Choosing moments to bound the energy of a seven-site cluster with 15 bonds in the Hubbard model

The seven sites have one orbital each, and the 15 bonds are 1–2–…–7, 1–6, 1–7, 2–5, 2–6, 2–7, 3–5, 3–7, 4–6 and 4–7. The Hamiltonian is H = −t Σ hᵢⱼ + U Σ nᵢ↑nᵢ↓, where hᵢⱼ = Σσ (c†ᵢσ cⱼσ + h.c.) hops along a bond. Here t = −1 and U = 12, so energies are in units of |t|.

E₀ is the lowest energy of this finite lattice model with five electrons. Which of nine families of constraints raise a lower bound on it most?

Bounds are rounded outwards (lower ones down, upper ones up). Unless stated otherwise, gaps and percentages come from the printed numbers.

The one-electron levels are −2 (twice), −1.372, 0 (twice), 1 and 4.372, so five free electrons leave an open shell, with one in the orbital at −1.372, at a total of −9.37. With the interaction, the best determinant found gives E₀ ≤ −5.566, and a Lanczos vector of spin 1/2 over 735 determinants gives E₀ ≤ −6.425. Their difference, 0.859, serves as the correlation energy.

A ground state chosen with total Sᶻ = ½ makes the matrix ⟨A†B⟩ positive semidefinite for A, B in any list of operators, and has ⟨A†(Σnᵢ − 5)⟩ = ⟨A†(Sᶻ − ½)⟩ = 0, so the least ⟨H⟩ under these conditions is a lower bound. The first list has 1, cᵢσ, nᵢ, nᵢ↑nᵢ↓, cᵢ↑cᵢ↓, the spins Sᵢ and their adjoints. Operators that lead to an impossible sector are set to annihilate the state. Averaging over the six permutations of the sites that preserve H leaves 81 unknown moments, and the bound is −9.373, which up to rounding is no better than dropping the interaction. No state has the optimal moments found. They make site 2 empty, single and double with probabilities p₀ = 0.220, p₁ = 0.780 and p₂ = 0.000, for which Cauchy–Schwarz limits √(⟨h₁₂⟩² + ⟨h₂₃⟩² + ⟨h₂₅⟩² + ⟨h₂₆⟩² + ⟨h₂₇⟩²) to √(8p₁)(√p₀ + √p₂) = 1.17, yet they have √(0.495² + 0.801² + 0.801² + 0.440² + 0.440²) = 1.38.

At site 1 the equations of motion are
  [c₁↑, H] = c₂↑ + c₆↑ + c₇↑ + 12n₁↓c₁↑,
  [n₁↓c₁↑, H] = 12n₁↓c₁↑ + (n₁↓c₂↑ − S⁻₁c₂↓ + c†₂↓c₁↑c₁↓) + (n₁↓c₆↑ − S⁻₁c₆↓ + c†₆↓c₁↑c₁↓) + (n₁↓c₇↑ − S⁻₁c₇↓ + c†₇↓c₁↑c₁↓).
They suggest some of these nine candidates, each taken together with adjoints, spin-rotated images and i ↔ j:
- Hubbard operators: nᵢ↓cᵢ↑ on the 7 sites
- bond hops: c†ᵢσ cⱼσ′ on the 15 bonds
- spin-dressed electrons: Sᶻᵢcⱼ↑ + S⁻ᵢcⱼ↓ on the 15 bonds
- charge-dressed electrons: nᵢcⱼ↑ on the 15 bonds
- pair-dressed holes: c†ⱼ↓cᵢ↑cᵢ↓ on the 15 bonds
- exchange operators: Sᵢ·Sⱼ on the 15 bonds
- spin-dressed Hubbard operators: Sᶻᵢ(nⱼ↓ − ½)cⱼ↑ + S⁻ᵢ(nⱼ↑ − ½)cⱼ↓ on the 15 bonds
- distant spin dressings: Sᶻᵢcₖ↑ + S⁻ᵢcₖ↓ on the 6 pairs i, k two bonds apart
- three-site density matrices: ρ ⪰ 0 on the 29 connected triples

Each round tries every candidate left. The table gives the share of the remaining gap that it closes, and the best is kept. A row ends when its family is kept. We stop after six rounds. Figures for sets whose bounds aren't printed use unrounded values.

candidate | round 1 | round 2 | round 3 | round 4 | round 5 | round 6
Hubbard operators | 69%
bond hops | 57% | 13% | 8% | 20% | 1% | 4%
spin-dressed electrons | 0% | 60%
charge-dressed electrons | 4% | 22% | 18% | 35% | 19% | 27%
pair-dressed holes | 24% | 3% | 14% | 5% | 11% | 10%
exchange operators | 0% | 0% | 0.1% | 7% | 0.3% | 1%
spin-dressed Hubbard operators | <0.1% | 35% | 49%
distant spin dressings | 0% | 23% | 31% | 30% | 34%
three-site density matrices | 66% | 36% | 23% | 40%

round | added | moments | largest block | seconds for the kept set | E₀ ≥ | gap/correlation energy
1 | Hubbard operators | 113 | 14 | 0.05 | −7.330 | 105%
2 | spin-dressed electrons | 358 | 26 | 0.4 | −6.788 | 42%
3 | spin-dressed Hubbard operators | 719 | 42 | 1.1 | −6.611 | 22%
4 | three-site density matrices | 1296 | 42 | 4.8 | −6.537 | 13%
5 | distant spin dressings | 1479 | 50 | 7.8 | −6.499 | 8.6%
6 | charge-dressed electrons | 1882 | 66 | 15 | −6.479 | 6.3%

The spin-dressed electrons work together with the Hubbard operators: they raise the bound by under 0.001 in round 1, but by 0.542 in round 2. Once the Hubbard operators are in, the gain from three-site density matrices falls from 1.951 to 0.322. Leaving one family out of the final set multiplies its gap by 6.0 (Hubbard operators), 4.5 (spin-dressed electrons), 3.2 (spin-dressed Hubbard operators), 1.47 (three-site density matrices), 1.69 (distant spin dressings) and 1.37 (charge-dressed electrons).

Here are some uncertified moments of the optima found, beside the symmetry-averaged trial state's. Spin correlations are left out where the energy needn't fix them yet.

moment | round 1 | round 2 | round 6 | trial state
⟨n₁⟩ | 0.706 | 0.759 | 0.778 | 0.795
⟨n₂⟩ | 0.739 | 0.712 | 0.709 | 0.708
⟨n₃⟩ | 0.692 | 0.701 | 0.698 | 0.694
⟨n₁↑n₁↓⟩ | 0.000 | 0.002 | 0.001 | 0.001
⟨n₂↑n₂↓⟩ | 0.005 | 0.006 | 0.008 | 0.008
⟨n₃↑n₃↓⟩ | 0.005 | 0.006 | 0.008 | 0.008
⟨h₁₂⟩ | −0.630 | −0.510 | −0.444 | −0.429
⟨h₂₃⟩ | −0.540 | −0.515 | −0.482 | −0.474
⟨h₂₆⟩ | −0.317 | −0.362 | −0.407 | −0.417
⟨h₃₄⟩ | −0.541 | −0.517 | −0.542 | −0.545
⟨S₁·S₂⟩ | – | 0.015 | 0.054 | 0.058
⟨S₂·S₃⟩ | – | −0.072 | −0.073 | −0.074
⟨S₂·S₆⟩ | – | 0.013 | 0.014 | 0.014
⟨S₃·S₄⟩ | – | −0.012 | −0.024 | −0.027

With the multipliers checked in interval arithmetic, the families kept give −6.479 ≤ E₀ ≤ −6.425. For other values of U, here is the bracket with the first list and Hubbard operators, and the share of it that one more family closes.

U | −8 | −2 | 1 | 2 | 4 | 8 | 16
E₀ ≤ | −20.756 | −11.383 | −8.644 | −8.088 | −7.366 | −6.707 | −6.272
E₀ ≥ | −22.210 | −11.786 | −8.721 | −8.318 | −7.882 | −7.503 | −7.233
bond hops | 6% | 25% | 31% | 24% | 19% | 15% | 12%
spin-dressed electrons | 10% | 32% | 63% | 64% | 65% | 62% | 59%
charge-dressed electrons | 29% | 44% | 34% | 26% | 23% | 22% | 22%
pair-dressed holes | 10% | 20% | 30% | 22% | 12% | 5% | 2%
exchange operators | 0% | 0% | 0% | 0% | 0% | 0% | 0%
spin-dressed Hubbard operators | 3% | 10% | 23% | 19% | 22% | 30% | 38%
distant spin dressings | 3% | 9% | 29% | 29% | 27% | 24% | 22%
three-site density matrices | 46% | 53% | 52% | 46% | 41% | 37% | 34%